Freezing one spin at a time: a lower bound for a 10-site piece of the triangular lattice in the attractive Hubbard model

The sites, with one orbital each, lie on a triangular grid:

 1   2       3
   4   5   6   7
 8   9      10

The 15 nearest-neighbour bonds are 1–2, 4–5–6–7, 8–9, 1–4, 2–4, 2–5, 3–6, 3–7, 4–8, 4–9, 5–9, 6–10 and 7–10. The Hamiltonian is H = −t Σ hᵢⱼ + U Σ nᵢ↑nᵢ↓, where hᵢⱼ = Σσ (c†ᵢσ cⱼσ + h.c.) hops along a bond. Here t = −1 and U = −2, so energies are in units of |t|.

We bound E₀, the lowest energy of this finite lattice model with eight electrons, from below using only 10×10 matrices.

Bounds are rounded outwards (lower ones down, upper ones up), unless marked “about”. Gaps and percentages come from the printed numbers.

The one-electron levels are −2.1538, −1.5616, −1.4668, −1 (twice), 0, 0.2847, 1, 2.5616 and 3.3359, so eight free electrons leave an open shell, with two in the two orbitals at −1. Minimizing the one-body part and the interaction separately gives about −20.36. From above, the best determinant found gives −16.369 and a Lanczos vector of spin 0 over 44,100 determinants gives E₀ ≤ −16.831, a correlation energy of 0.462.

Every multiplet has a state with four electrons of each spin. Write H = H↑ + H↓, where H↑ has the up spins' one-body terms and half of the interaction. The down electrons don't move in H↑ (a Falicov–Kimball model), so its minimum is found by freezing them on four sites, lowering those by 1, and filling the lowest four levels. H↓ has the same minimum. There are 210 patterns, in 94 symmetry classes, and all were bounded in interval arithmetic in <0.01 s. These are the lowest eight and the highest two. A bond is cut if just one of its ends holds a frozen electron.

frozen on | equivalent patterns | bonds cut | moving electrons there | energy ≥
{2, 4, 6, 7} | 2 | 11 | 2.79 | −8.7358
{4, 5, 6, 7} | 1 | 10 | 2.71 | −8.6753
{3, 4, 6, 7} | 2 | 8 | 2.55 | −8.5716
{1, 4, 6, 7} | 2 | 10 | 2.62 | −8.5686
{1, 2, 4, 7} | 2 | 7 | 2.57 | −8.5655
{2, 4, 5, 7} | 2 | 9 | 2.61 | −8.5485
{2, 4, 6, 9} | 1 | 11 | 2.78 | −8.5443
{2, 4, 7, 9} | 1 | 10 | 2.71 | −8.5317
{1, 3, 5, 10} | 2 | 10 | 1.98 | −7.8947
{1, 3, 8, 10} | 1 | 8 | 1.99 | −7.8748

With {2, 4, 6, 7} frozen, the filled levels are −2.628, −2.365, −2 and −1.743, and the next is −1.147. No pattern cuts more than its 11 bonds. Before rounding, the filled levels add up to the table's first energy, so E₀ ≥ 2×(−8.7358) = −17.4716. That closes 82% of the distance from −20.36 to the upper bound and leaves 139% of the correlation energy.

Nothing yet makes the frozen and the moving electrons share one density, as the two spins do at Sᶻ = 0 in any multiplet. Adding Σ wᵢ(nᵢ↑ − nᵢ↓) to H↑ and subtracting it from H↓ leaves H unchanged, and keeps the halves mirror images. A moving electron now pays wᵢ and a frozen one −wᵢ. The table gives mean densities per spin and site for the pattern above, each rounded on its own, and tuned values of w, with w₁ = 0.

equivalent sites | frozen | moving | trial state | w
1, 8 | 0 | 0.18 | 0.20 | 0
2, 9 | 1/2 | 0.37 | 0.36 | −0.17
3, 10 | 0 | 0.23 | 0.26 | 0.02
4 | 1 | 0.72 | 0.70 | −0.33
5 | 0 | 0.29 | 0.37 | −0.11
6 | 1 | 0.69 | 0.62 | −0.24
7 | 1 | 0.73 | 0.67 | −0.23

lowest patterns now | bonds cut | filled levels' sum ≥ | Σw over the pattern | energy ≥
{1, 2, 3, 5} | 7 | −8.7605 | −0.26 | −8.5005
{4, 5, 6, 7} | 10 | −9.4082 | −0.91 | −8.4982
{3, 4, 6, 7} | 8 | −9.2779 | −0.78 | −8.4979
{1, 2, 6, 7} | 8 | −9.1376 | −0.64 | −8.4976
{1, 2, 3, 4} | 6 | −8.9772 | −0.48 | −8.4972
{2, 4, 6, 7} | 11 | −9.4662 | −0.97 | −8.4962

So E₀ ≥ 2×(−8.5005) = −17.0010, and the gap shrinks by 73%, to 37% of the correlation energy. For other U and electron numbers N the same steps give:

U | N | a lowest pattern at w = 0 | bonds cut | E₀ ≥ | with tuned w | E₀ ≤ (determinant)
−4 | 8 | {2, 4, 6, 7} | 11 | −23.420 | −22.676 | −21.424
0.5 | 8 | {1, 2, 3, 10} | 7 | −11.902 | −11.724 | −11.603
2 | 8 | {1, 2, 3, 8} | 7 | −10.868 | −10.258 | −9.424
4 | 8 | {1, 2, 3, 8} | 7 | −10.102 | −9.211 | −7.286
8 | 8 | {1, 2, 3, 8} | 7 | −9.400 | −8.422 | −6.163
16 | 8 | {1, 2, 3, 8} | 7 | −8.909 | −8.115 | −5.904
−2 | 2 | {5} | 4 | −5.190 | −4.954 | −4.792
−2 | 4 | {4, 5} | 7 | −9.683 | −9.319 | −9.033
−2 | 6 | {4, 5, 7} | 10 | −13.694 | −13.344 | −12.753
−2 | 10 | {2, 4, 6, 7, 9} | 12 | −21.074 | −20.409 | −19.869
−2 | 12 | {2, 3, 4, 6, 9, 10} | 11 | −22.972 | −22.656 | −22.002
−2 | 14 | {1, 3, 4, 5, 7, 8, 10} | 10 | −24.550 | −24.238 | −23.763